Is there a complete gap above band 1 of an orthorhombic lattice with space group Pmmm?

An atom in the infinite continuum has H = −∇² + V with

V = −0.8 cos x − 0.4 cos x cos y − 0.4 cos x cos z.

The coordinates are the phases bᵢ·r of the cell's reciprocal basis, so ∇² = ∂x² + 1.5∂y² + 2∂z², with energies in units of ħ²b₁²/2m. Reciprocal vectors G = (h, j, l) have integer entries, and |G|² = h² + 1.5j² + 2l². Bound Δ = min E₂(k) − max E₁(k), over the whole Brillouin zone of the primitive cell.

Bounds are rounded outwards (lower ones down, upper ones up), and squared distances are rounded up. Percentages and bounds on Δ come from the printed numbers, unless marked “before rounding” or “by slope”.

Term by term, V ≥ v = −(0.8×1 + 0.4×1 + 0.4×1) = −1.6.

Symmetry and time reversal leave 1/8 of the zone, a polyhedron with corners Γ = (0, 0, 0), X = (1/2, 0, 0), Y = (0, 1/2, 0), Z = (0, 0, 1/2), S = (1/2, 1/2, 0), U = (1/2, 0, 1/2), T = (0, 1/2, 1/2) and R = (1/2, 1/2, 1/2), where |k|² ≤ 9/8. Plane waves up to a cutoff give upper bounds. On the rest H(k) ≥ d(G) = (|G| − |k|max)² − 1.6. If every d exceeds 1, subtracting Σ V|G⟩⟨G|V/(d − 1) over them (Schur) gives a lower matrix, whose levels below 1 are lower bounds at every k. Where a coarse search puts the edges, the two matrices give:

G² up to | waves | least d | E₁ at R | E₂ at Y
4.5 | 29 | (√5.5 − 1.06)² − 1.6 ≈ 0.1 | ≤ 0.433, no lower bound | ≤ 0.200, no lower bound
9 | 71 | (√9.5 − 1.06)² − 1.6 ≈ 2.5 | [0.3735, 0.3817] | [0.19308, 0.19394]
15.5 | 149 | (√16 − 1.06)² − 1.6 ≈ 7.0 | [0.378307, 0.378379] | [0.193720, 0.193723]

With 149 waves, the symmetry points and corners (not all listed) show that Δ ≤ 0.194 − 0.378 = −0.184:

k | levels for V = 0 | E₁ | E₂
Γ | 0, 1 (×2) | [−0.303, −0.302] | [0.937, 0.938]
X | 1/4 (×2) | [−0.261, −0.260] | [0.533, 0.534]
Y | 3/8 (×2) | [−0.030, −0.029] | [0.193, 0.194]
Z | 1/2 (×2) | [0.091, 0.092] | [0.315, 0.316]
S | 5/8 (×4) | [0.000, 0.001] | [0.260, 0.261]
R | 9/8 (×8) | [0.378, 0.379] | [0.647, 0.648]

In between, use that H(k) − |k|² is affine in k. Cut the domain into six cells and freeze the lowest state of each centre. Its energy is at least E₁ and convex in k, so the corners prove E₁ ≤ 0.685:

corners | top Ritz value there
Γ, Z, T, R | −0.227, 0.178, 0.522, 0.685
Γ, Z, U, R | −0.191, 0.208, 0.268, 0.631
Γ, Y, T, R | −0.221, 0.044, 0.518, 0.681
Γ, Y, S, R | −0.182, 0.075, 0.133, 0.624
Γ, X, U, R | −0.153, −0.229, 0.243, 0.606
Γ, X, S, R | −0.151, −0.227, 0.112, 0.603

For E₂, cut the domain afresh, and in each cell add to the lower matrix a large multiple of the projector on the centre's lowest state. That has rank one, so the least eigenvalue μ is still at most E₂. For any point c, μ − |k − c|² is concave in k, so its least value at the corners bounds the whole cell. With rounded entries this gives E₂ ≥ 0.083:

corners | μ there | c | squared distance to c | least difference
Γ, Z, T, R | 0.926, 0.250, 0.478, 0.511 | (0.15, 0.15, 0.5) | 0.557, 0.057, 0.207, 0.307 | 0.193
Γ, Z, U, R | 0.889, 0.252, 0.308, 0.504 | (0.19, 0.12, 0.5) | 0.558, 0.058, 0.118, 0.313 | 0.190
Γ, Y, T, R | 0.924, 0.140, 0.479, 0.512 | (0.13, 0.5, 0.13) | 0.426, 0.051, 0.291, 0.411 | 0.089
Γ, Y, S, R | 0.881, 0.142, 0.200, 0.506 | (0.19, 0.5, 0.1) | 0.432, 0.057, 0.117, 0.417 | 0.083
Γ, X, U, R | 0.815, 0.512, 0.283, 0.491 | (0.5, 0.11, 0.36) | 0.528, 0.278, 0.058, 0.268 | 0.223
Γ, X, S, R | 0.813, 0.513, 0.172, 0.492 | (0.5, 0.48, 0.09) | 0.612, 0.362, 0.017, 0.337 | 0.151

Conversely, E₁ ≥ 0.378307 at R and E₂ ≤ 0.193723 at Y, so Δ ≤ −0.184584. The slack is the distance to that, as a share of its size. Now bisect the worst cell repeatedly, each half keeping its parent's bound if that is better. Here the corner values and distances aren't rounded. For comparison, the last column uses only that √(E + 1.6) has slope at most 1 in k, with at least as many cells.

cells | max E₁ ≤ | min E₂ ≥ | Δ ≥ | slack | time | Δ ≥, by slope
6 + 6 | 0.685 | 0.086 | −0.599 | 225% | 82 ms | −3.012
8 + 8 | 0.631 | 0.092 | −0.539 | 192% | 0.1 s | −2.734
40 + 40 | 0.504 | 0.167 | −0.337 | 83% | 1.0 s | −1.424
200 + 200 | 0.3879 | 0.1936 | −0.1943 | 5.3% | 5.0 s | −0.757
800 + 200 | 0.37838 | 0.19362 | −0.18476 | 0.095% | 9.1 s | −0.432

So −0.18476 ≤ Δ ≤ −0.184584, and the bands overlap. Before rounding, the cutoff's uncertainty in the two levels behind the upper bound makes up 42% of this interval. Discarding the cells whose bounds rule them out puts the maximum within 0.057 of R and the minimum within 0.042 of Y, up to symmetry, so the overlap is indirect.

The same proof at other depths gives:

V scaled by | max E₁ | min E₂ | Δ
0.5 | [0.783, 0.788] | [0.326, 0.327] | [−0.462, −0.456]
1 | [0.378307, 0.37838] | [0.19362, 0.193723] | [−0.18476, −0.184584]
1.5 | [−0.071, −0.060] | [−0.003, −0.001] | [0.057, 0.070]
2 | [−0.550, −0.540] | [−0.245, −0.243] | [0.295, 0.307]

The gap opens between 1 and 1.5 times this depth.